Contact wells on a ring

(a) A particle on a ring of length 5 has H = −d²/dx² − Σgᵢδ(x − xᵢ) (ħ²/2m = 1), with g = (1/2, 2, 3, 1/2) at the points 0, 1, 2, 4. Enclose the lowest energy E₀.
(b) As in (a), with g = (2, 2, 3, 1/2).
(c) As in (a), with g = (3, 2, 3, 1/2).

Bounds are rounded outwards (lower ones down, upper ones up). Gaps and percentages come from the rounded numbers as printed.

(a) At fixed values v on the wells, the least ∫(ψ′² + κ²ψ²) is κv·Mv. A stretch of length L adds coth κL to M's diagonal at both ends and −1/sinh κL between them. So E₀ ≥ −κ² exactly when κM − diag g ≥ 0, and as no off-diagonal entry is positive it is enough that κ(Mv)ᵢ ≥ gᵢvᵢ for one positive v. Rational e^κ makes M rational.

κ = ln 7 gives (coth, 1/sinh) = (25/24, 7/24) for L = 1 and (1201/1200, 49/1200) for L = 2. With v = (1, 1, 1, 1),
  (3/2) ln 7 ≥ 1/2, as (Mv)₁ = 25/12 − 7/24 − 7/24 = 3/2
  (3/2) ln 7 ≥ 2, as (Mv)₂ = −7/24 + 25/12 − 7/24 = 3/2
  (171/100) ln 7 ≥ 3, as (Mv)₃ = −7/24 + 817/400 − 49/1200 = 171/100
  (171/100) ln 7 ≥ 1/2, as (Mv)₄ = −7/24 − 49/1200 + 817/400 = 171/100
so E₀ ≥ −ln²7 > −3.787.

κ = ln 5 gives (coth, 1/sinh) = (13/12, 5/12) for L = 1 and (313/312, 25/312) for L = 2. With v = (5, 19, 37, 3),
  (5/3) ln 5 ≥ 5/2, as (Mv)₁ = 65/6 − 95/12 − 5/4 = 5/3
  (71/3) ln 5 ≥ 38, as (Mv)₂ = −25/12 + 247/6 − 185/12 = 71/3
  (10771/156) ln 5 ≥ 111, as (Mv)₃ = −95/12 + 8029/104 − 25/104 = 10771/156
  (63/52) ln 5 ≥ 3/2, as (Mv)₄ = −25/12 − 925/312 + 651/104 = 63/52
so E₀ ≥ −ln²5 > −2.591.

κ = ln(9/2) gives (coth, 1/sinh) = (85/77, 36/77) for L = 1 and (6577/6545, 648/6545) for L = 2. Then v = (0, 1, 2, 0) has Mv = (−36/77, 14/11, 24544/6545, −1296/6545), and κv·Mv = (14/11 + 49088/6545) ln(9/2) < 2 + 12 = Σgv². So E₀ ≤ −ln²(9/2) < −2.262.

So −2.591 ≤ E₀ ≤ −2.262, a gap of 13% of |E₀|. Numerically (uncertified) E₀ ≈ −2.5828. On the same scale the lower bounds −3.787 and −2.591 miss it by 47% and 0.32%, and the upper by 12%.

(b) κ = ln 7 gives (coth, 1/sinh) = (25/24, 7/24) for L = 1 and (1201/1200, 49/1200) for L = 2. With v = (1, 1, 1, 1),
  (3/2) ln 7 ≥ 2, as (Mv)₁ = 25/12 − 7/24 − 7/24 = 3/2
  (3/2) ln 7 ≥ 2, as (Mv)₂ = −7/24 + 25/12 − 7/24 = 3/2
  (171/100) ln 7 ≥ 3, as (Mv)₃ = −7/24 + 817/400 − 49/1200 = 171/100
  (171/100) ln 7 ≥ 1/2, as (Mv)₄ = −7/24 − 49/1200 + 817/400 = 171/100
so E₀ ≥ −ln²7 > −3.79.

κ = ln(11/2) gives (coth, 1/sinh) = (125/117, 44/117) for L = 1 and (14657/14625, 968/14625) for L = 2. With v = (2, 3, 4, 1),
  (36/13) ln(11/2) ≥ 4, as (Mv)₁ = 500/117 − 44/39 − 44/117 = 36/13
  (54/13) ln(11/2) ≥ 6, as (Mv)₂ = −88/117 + 250/39 − 176/117 = 54/13
  (20732/2925) ln(11/2) ≥ 12, as (Mv)₃ = −44/39 + 40376/4875 − 968/14625 = 20732/2925
  (3082/2925) ln(11/2) ≥ 1/2, as (Mv)₄ = −88/117 − 3872/14625 + 10094/4875 = 3082/2925
so E₀ ≥ −ln²(11/2) > −2.91.

κ = ln 5 gives (coth, 1/sinh) = (13/12, 5/12) for L = 1 and (313/312, 25/312) for L = 2. Then v = (1, 2, 3, 0) has Mv = (4/3, 8/3, 1693/312, −205/312), and κv·Mv = (4/3 + 16/3 + 1693/104) ln 5 < 2 + 8 + 27 = Σgv². So E₀ ≤ −ln²5 < −2.59.

So −2.91 ≤ E₀ ≤ −2.59, a gap of 12% of |E₀|. Numerically (uncertified) E₀ ≈ −2.652. On the same scale the lower bounds −3.79 and −2.91 miss it by 43% and 9.7%, and the upper by 2.3%.

(c) κ = ln 8 gives (coth, 1/sinh) = (65/63, 16/63) for L = 1 and (4097/4095, 128/4095) for L = 2. With v = (1, 1, 1, 1),
  (14/9) ln 8 ≥ 3, as (Mv)₁ = 130/63 − 16/63 − 16/63 = 14/9
  (14/9) ln 8 ≥ 2, as (Mv)₂ = −16/63 + 130/63 − 16/63 = 14/9
  (1022/585) ln 8 ≥ 3, as (Mv)₃ = −16/63 + 2774/1365 − 128/4095 = 1022/585
  (1022/585) ln 8 ≥ 1/2, as (Mv)₄ = −16/63 − 128/4095 + 2774/1365 = 1022/585
so E₀ ≥ −ln²8 > −4.325.

κ = ln 6 gives (coth, 1/sinh) = (37/35, 12/35) for L = 1 and (1297/1295, 72/1295) for L = 2. With v = (4, 3, 4, 1),
  (248/35) ln 6 ≥ 12, as (Mv)₁ = 296/35 − 36/35 − 12/35 = 248/35
  (18/5) ln 6 ≥ 6, as (Mv)₂ = −48/35 + 222/35 − 48/35 = 18/5
  (1852/259) ln 6 ≥ 12, as (Mv)₃ = −36/35 + 10664/1295 − 72/1295 = 1852/259
  (86/185) ln 6 ≥ 1/2, as (Mv)₄ = −48/35 − 288/1295 + 2666/1295 = 86/185
so E₀ ≥ −ln²6 > −3.211.

κ = ln(11/2) gives (coth, 1/sinh) = (125/117, 44/117) for L = 1 and (14657/14625, 968/14625) for L = 2. Then v = (4, 3, 4, 1) has Mv = (824/117, 398/117, 20732/2925, 98/325), and κv·Mv = (3296/117 + 398/39 + 82928/2925 + 98/325) ln(11/2) < 48 + 18 + 48 + 1/2 = Σgv². So E₀ ≤ −ln²(11/2) < −2.906.

So −3.211 ≤ E₀ ≤ −2.906, a gap of 10% of |E₀|. Numerically (uncertified) E₀ ≈ −2.9158. On the same scale the lower bounds −4.325 and −3.211 miss it by 48% and 10%, and the upper by 0.34%.